22 strictly correlated electrons in a power-law dot with a super-Gaussian core

In the continuous plane, 22 electrons have a density ρ that is the sum of a part ∝ exp(−r³), holding 2, and a part ∝ (1 + r²/100)⁻⁴, holding 20. Pairs at distance d repel with w = 1/d. V is the least mean repulsion of any plan, a joint distribution of the 22 positions with density ρ.

Bounds on V are rounded outwards (lower ones down, upper ones up), and percentages come from the printed numbers unless stated otherwise.

A first bound uses only ∫r²ρ ≈ 2·0.659 + 20·50 ≈ 1001. As Σ_{i<j} d² = 22Σ|r_i|² − |Σr_i|², the mean d² of the 231 pairs is at most (2/21)·1001 ≈ 95.3, and since w is falling and convex in d², V is at least 231 times w at that d²: V ≥ 23.6.

Upper bounds. The mean number N(r) within r is 1, 2, … at r = 0.618, 0.951, 1.36, 1.89, 2.36, 2.78, 3.17, 3.55, 3.93, 4.31, 4.70, 5.10, 5.52, 5.98, 6.47, 7.03, 7.66, 8.43, 9.39, 10.7, 13.1. Cut ρ into 2200 thin annuli of equal weight, deal them into 100 equally likely configurations, optimize each one's angles and rotate it at random. Placing electrons at N(r) = t, 1 + t, 2 + t, … for 0 < t < 1 gives V ≤ 40.091, the zigzag t, 2 − t, 2 + t, 4 − t, 4 + t, … gives 39.997, and annealing the deal gives 39.964 (11 s).

Lower bounds. Suppose w ≥ g = u(r) + u(r′) + Σ_{l≤L} K_l(r, r′) cos lθ at all radii and mutual angles θ, where each kernel K_l is positive semidefinite. Summed over all pairs and self-pairs, its term is a sum of squared multipole moments, which average at least those of ρ (zero for l > 0). So V ≥ 21∫ρu + ½∬ρρK₀ − ½Σ∫ρK_l(r, r). A semidefinite program finds g in 22 radial splines, and interval arithmetic checks it everywhere, lowering it slightly where needed. Gaps to the best plan are relative to its repulsion:
L | unknowns | V ≥ | gap | time | g at r = r′ = 4.7
0 | 253 | 29.138 | 27% | 5 s | 0.106
1 | 506 | 36.132 | 9.6% | 11 s | 0.150 + 0.066 cos θ
2 | 759 | 38.447 | 3.8% | 15 s | 0.176 + 0.103 cos θ + 0.033 cos 2θ
3 | 1012 | 39.354 | 1.5% | 22 s | 0.193 + 0.128 cos θ + 0.054 cos 2θ + 0.018 cos 3θ
4 | 1265 | 39.727 | 0.59% | 27 s | 0.204 + 0.145 cos θ + 0.067 cos 2θ + 0.029 cos 3θ + 0.010 cos 4θ
6 | 1771 | 39.917 | 0.12% | 44 s | 0.217 + 0.167 cos θ + 0.085 cos 2θ + 0.044 cos 3θ + 0.021 cos 4θ + 0.008 cos 5θ + 0.002 cos 6θ
8 | 2277 | 39.929 | 0.088% | 60 s | 0.220 + 0.171 cos θ + 0.089 cos 2θ + 0.047 cos 3θ + 0.023 cos 4θ + 0.010 cos 5θ + 0.004 cos 6θ + 0.001 cos 7θ
12 | 3289 | 39.931 | 0.083% | 140 s | 0.219 + 0.170 cos θ + 0.088 cos 2θ + 0.046 cos 3θ + 0.023 cos 4θ + 0.010 cos 5θ + 0.003 cos 6θ + 0.001 cos 7θ
Terms of g under 0.0005 in size are left out.

So 39.931 ≤ V ≤ 39.964. What follows is uncertified. In the best plan, multipole fluctuations account for 4% of the unrounded gap (l = 0), 7% (l = 1), 4% (l = 2), 3% (l = 3), 4% (l = 4), 3% (l = 5) and 2% (l = 6). The rest is any other l, w − g on the plan's pairs, and discretization.

The bound's derivative approximates the Kantorovich potential v = δV/δρ; a trap −v would balance the repulsion. The last three columns are averages over the best plan, for an electron at r and for the count within r:
r | N(r) | ρ | v − v(19) | r² × outward force | distance to nearest neighbour | count's variance
0.27 | 0.20 | 0.88 | 5.84 | 0.04 | 1.2 | 0.2
0.47 | 0.60 | 0.82 | 5.70 | 0.20 | 1.2 | 0.2
1.3 | 2.87 | 0.26 | 4.84 | 1.69 | 1.3 | 0.1
2.5 | 5.33 | 0.15 | 3.87 | 4.17 | 2.1 | 0.3
3.4 | 7.60 | 0.12 | 3.33 | 6.27 | 2.5 | 0.8
4.2 | 9.72 | 0.10 | 2.92 | 8.68 | 2.8 | 0.9
5.2 | 12.25 | 0.073 | 2.46 | 11.69 | 3.2 | 0.3
6.2 | 14.46 | 0.052 | 2.05 | 14.45 | 3.6 | 0.8
7.5 | 16.76 | 0.032 | 1.61 | 17.21 | 4.2 | 0.6
9.5 | 19.10 | 0.015 | 1.09 | 19.52 | 5.3 | 0.5
15 | 21.42 | 0.0017 | 0.299 | 21.19 | 9.0 | 0.2
19 | 21.80 | 0.00042 | 0 | 21.14 | 12 | 0.2

How closely the rounded series for g follow w at r = r′ = 4.7 (rounded and not yet lowered, they can slightly exceed it):
θ | w | L = 1 | L = 2 | L = 4 | L = 12
15° | 0.815 | 0.214 | 0.304 | 0.428 | 0.506
30° | 0.411 | 0.207 | 0.282 | 0.358 | 0.386
45° | 0.278 | 0.197 | 0.249 | 0.276 | 0.277
60° | 0.213 | 0.183 | 0.211 | 0.209 | 0.211
75° | 0.175 | 0.167 | 0.174 | 0.168 | 0.174
90° | 0.150 | 0.150 | 0.143 | 0.147 | 0.151
105° | 0.134 | 0.133 | 0.121 | 0.134 | 0.134
120° | 0.123 | 0.117 | 0.108 | 0.122 | 0.122
150° | 0.110 | 0.093 | 0.103 | 0.107 | 0.111
180° | 0.106 | 0.084 | 0.106 | 0.107 | 0.106

Each program's dual is a relaxed pair distribution. In any plan 22 + 2⟨Σ_{i<j} cos lθ⟩ is a mean square, but these distributions need to keep it nonnegative only for l ≤ L:
l | L = 1 | L = 2 | L = 4 | L = 12 | plan
1 | 0.3 | 0.2 | 0.1 | 0.2 | 0.2
2 | −426 | 1.8 | 1.6 | 1.3 | 2.0
3 | 81 | −393 | 2.2 | 2.0 | 1.0
4 | 443 | 101 | 6 | 10 | 10
5 | −70 | 49 | −265 | 5 | 4
6 | −362 | 384 | 139 | 25 | 39